Ground-state bootstrap of a soft mode with two components

On the whole of ℝ², with ħ = 1, H = ½(p_x² + p_y²) + V and
  V = 0.25(x² + y²) − 0.25(x² + y²)² + 0.1(x² + y²)³ + 0.25x.
Bound the ground energy E₀ on both sides.

Bounds, including derived ones, are rounded outwards (lower ones down, upper ones up). Widths, growth factors and percentages come from the printed numbers, and keep two significant digits.

Expanded, V = 0.1x⁶ + 0.3x⁴y² + 0.3x²y⁴ + 0.1y⁶ − 0.25x⁴ − 0.5x²y² − 0.25y⁴ + 0.25x² + 0.25y² + 0.25x. The ground state is invariant under y → −y. The partial derivatives of V are
  V_x = 0.6x⁵ + 1.2x³y² + 0.6xy⁴ − x³ − xy² + 0.5x + 0.25
  V_y = 0.6x⁴y + 1.2x²y³ + 0.6y⁵ − x²y − y³ + 0.5y
Stationarity, ⟨[H, O]⟩ = 0, gives
  O = xp_x: ⟨p_x²⟩ = 0.6⟨x⁶⟩ + 1.2⟨x⁴y²⟩ + 0.6⟨x²y⁴⟩ − ⟨x⁴⟩ − ⟨x²y²⟩ + 0.5⟨x²⟩ + 0.25⟨x⟩
  O = yp_y: ⟨p_y²⟩ = 0.6⟨x⁴y²⟩ + 1.2⟨x²y⁴⟩ + 0.6⟨y⁶⟩ − ⟨x²y²⟩ − ⟨y⁴⟩ + 0.5⟨y²⟩
  O = p_x: 0.6⟨x⁵⟩ + 1.2⟨x³y²⟩ + 0.6⟨xy⁴⟩ − ⟨x³⟩ − ⟨xy²⟩ + 0.5⟨x⟩ + 0.25 = 0
So E₀ = ⟨ε⟩, with ε = 0.4x⁶ + 1.2x⁴y² + 1.2x²y⁴ + 0.4y⁶ − 0.75x⁴ − 1.5x²y² − 0.75y⁴ + 0.5x² + 0.5y² + 0.375x.

Every state has ⟨O†O⟩ ≥ 0, and the ground state also has ⟨O†[H, O]⟩ ≥ 0, as O cannot lower its energy. For O = ∂_x + W, with a polynomial W, these are ⟨P⟩ ≥ 0 and ⟨N⟩ ≥ 0, where
  P = xV_x + W² − W_x, N = ½V_xx − 2WV_x + 0.5|∇W|², and likewise in the other variables.

From below:
  O = ∂_x + 0.27 + 0.64x − 0.03x² − 0.01y² + 0.18x³ + 0.19xy²: P₁ = 0.6324x⁶ + 1.2684x⁴y² + 0.6361x²y⁴ − 0.0108x⁵ − 0.015x³y² − 0.0038xy⁴ − 0.7687x⁴ − 0.7562x²y² + 0.0001y⁴ + 0.0588x³ + 0.0898xy² + 0.3534x² − 0.1954y² + 0.6556x − 0.5671
  O = ∂_y + 0.67y − 0.03xy + 0.14x²y + 0.16y³: P₂ = 0.6196x⁴y² + 1.2448x²y⁴ + 0.6256y⁶ − 0.0084x³y² − 0.0096xy⁴ − 0.8115x²y² − 0.7856y⁴ − 0.0402xy² − 0.14x² + 0.4689y² + 0.03x − 0.67
  ε − 0.5P₁ − 0.5P₂ = 0.0838x⁶ + 0.256x⁴y² + 0.25955x²y⁴ + 0.0872y⁶ + 0.0054x⁵ + 0.0117x³y² + 0.0067xy⁴ − 0.36565x⁴ − 0.71615x²y² − 0.35725y⁴ − 0.0294x³ − 0.0248xy² + 0.3933x² + 0.36325y² + 0.0322x + 0.61855
This equals 0.593 + Σ vᵀGv, where the positive pivots of G's Gaussian elimination show that it is a sum of squares:
  v = (xy², x³, y², x², x, 1), G = [0.09919, 0.086015, 0.00335, 0.003344, −0.1919, −0.00696; 0.086015, 0.0838, 0.002506, 0.0027, −0.1856, −0.00724; 0.00335, 0.002506, 0.00675, 0.004625, −0.00544, −0.010425; 0.003344, 0.0027, 0.004625, 0.00555, −0.00746, −0.01003; −0.1919, −0.1856, −0.00544, −0.00746, 0.41336, 0.0161; −0.00696, −0.00724, −0.010425, −0.01003, 0.0161, 0.02555], pivots ≈ 0.099, 0.0092, 0.0066, 0.0024, 0.0011, 0.0038
  v = (y³, x²y, y), G = [0.0872, 0.08018, −0.182; 0.08018, 0.08397, −0.1708; −0.182, −0.1708, 0.3841], pivots ≈ 0.087, 0.010, 0.0031
Hence E₀ ≥ 0.593.

From above:
  O = ∂_x + 2x + 0.1y²: N₃ = −0.12x⁵y² − 0.24x³y⁴ − 0.12xy⁶ − 2.4x⁶ − 4.8x⁴y² − 2.4x²y⁴ + 0.2x³y² + 0.2xy⁴ + 5.5x⁴ + 5.8x²y² + 0.3y⁴ − 0.1xy² − 3.5x² − 0.53y² − x + 2.25
  O = ∂_y + 2y − 0.1xy: N₄ = 0.12x⁵y² + 0.24x³y⁴ + 0.12xy⁶ − 2.4x⁴y² − 4.8x²y⁴ − 2.4y⁶ − 0.2x³y² − 0.2xy⁴ + 0.3x⁴ + 5.8x²y² + 5.5y⁴ + 0.1xy² − 0.495x² − 3.495y² − 0.2x + 2.25
  −ε − 0.24N₃ − 0.24N₄ + 0.09V_x = 0.176x⁶ + 0.528x⁴y² + 0.528x²y⁴ + 0.176y⁶ + 0.054x⁵ + 0.108x³y² + 0.054xy⁴ − 0.642x⁴ − 1.284x²y² − 0.642y⁴ − 0.09x³ − 0.09xy² + 0.4588x² + 0.466y² − 0.042x − 1.0575
This equals −1.34 + Σ vᵀGv:
  v = (xy², x³, y², x², x, 1), G = [0.176, 0.17, 0.027, 0.0396, −0.344, −0.025; 0.17, 0.176, 0.0144, 0.027, −0.356, 0.0011; 0.027, 0.0144, 0.068, 0.066, −0.02, −0.1315; 0.0396, 0.027, 0.066, 0.07, −0.0461, −0.133; −0.344, −0.356, −0.02, −0.0461, 0.7248, −0.021; −0.025, 0.0011, −0.1315, −0.133, −0.021, 0.2825], pivots ≈ 0.18, 0.012, 0.052, 0.0048, 0.0031, 0.011
  v = (y³, x²y, y), G = [0.176, 0.176, −0.355; 0.176, 0.188, −0.364; −0.355, −0.364, 0.729], pivots ≈ 0.18, 0.012, 0.0062
Hence E₀ ≤ 1.34.

Give weight 1 to x and y and weight 3 to each momentum. Both conditions, for all O up to a total weight, and stationarity, for products of two such O, form a semidefinite program in the moments. Its least and greatest ⟨H⟩ bound E₀, and its duals are checked exactly. The width between the bounds is relative to the zero-point energy, E₀ − min V ≈ 0.886.

constraints | free moments | lower | upper | width | seconds
⟨V⟩ with position moments only | 15 | −0.1629 | none | — | 0.02
weight 3, without ⟨O†[H, O]⟩ ≥ 0 | 14 | 0.617 | none | — | 0.03
weight 3 (12 operators) | 19 | 0.617 | 1.153 | 0.60 | 0.06
weight 4 (21 operators) | 34 | 0.683 | 0.762 | 0.089 | 0.1
weight 5 (33 operators) | 52 | 0.7223 | 0.7272 | 0.0055 | 0.3
weight 6 (51 operators) | 70 | 0.723562 | 0.72384 | 3.1×10⁻⁴ | 1
weight 7 (75 operators) | 97 | 0.723643733 | 0.72364390 | 1.9×10⁻⁷ | 3

Trial states give E₀ ≤ 0.739 (Hartree product) and E₀ ≤ 0.723643794 (44 oscillator states a variable). The bootstrap's upper bound passes the first at weight 5.

With constraints left out at weight 5, each bound's distance from the opposite end of the best interval, [0.723643733, 0.723643794], grows by the factor in brackets:

restriction | lower | upper
momenta appear in no product | 0.709 (×11) | 1.146 (×120)
no O above weight 3 mixes variables | 0.690 (×25) | 0.889 (×46)
⟨O†O⟩ only without momenta | 0.332 (×290) | 0.852 (×36)
⟨O†[H, O]⟩ ≥ 0 only to weight 4, stationarity kept | 0.7213 (×1.7) | 0.747 (×6.6)
no O of weight 5 acts on y | 0.699 (×18) | 0.754 (×8.5)

The same constraints bound other means. The further columns are uncertified.

mean of | certified at weight 5 | a loose optimum at weight 3, without ⟨O†[H, O]⟩ ≥ 0 | Hartree product state
x | [−0.2380, −0.2307] | −0.25 | −0.22
x² | [0.5205, 0.5298] | 0.55 | 0.50
y² | [0.4773, 0.4837] | 0.50 | 0.46
x²y² | [0.2164, 0.2213] | 0.28 | 0.23
x⁴ | [0.697, 0.714] | 0.87 | 0.65
p_x² | [0.5715, 0.5769] | 0.52 | 0.58

The covariance of x² and y² is in [−0.040, −0.027], so they are anticorrelated. O = y + 0.04xy − 0.06x²y − 0.06y³ has zero mean, ⟨O[H, O]⟩ ≤ 0.3911 and ⟨O²⟩ ≥ 0.3791, so E₁ − E₀ ≤ 1.032 (diagonalization gives 1.023). A Gaussian with variances 0.41 and 0.42, centred at (−0.18, 0), gives E₀ ≤ 0.7853, above the best upper bound by 7.0% of the zero-point energy.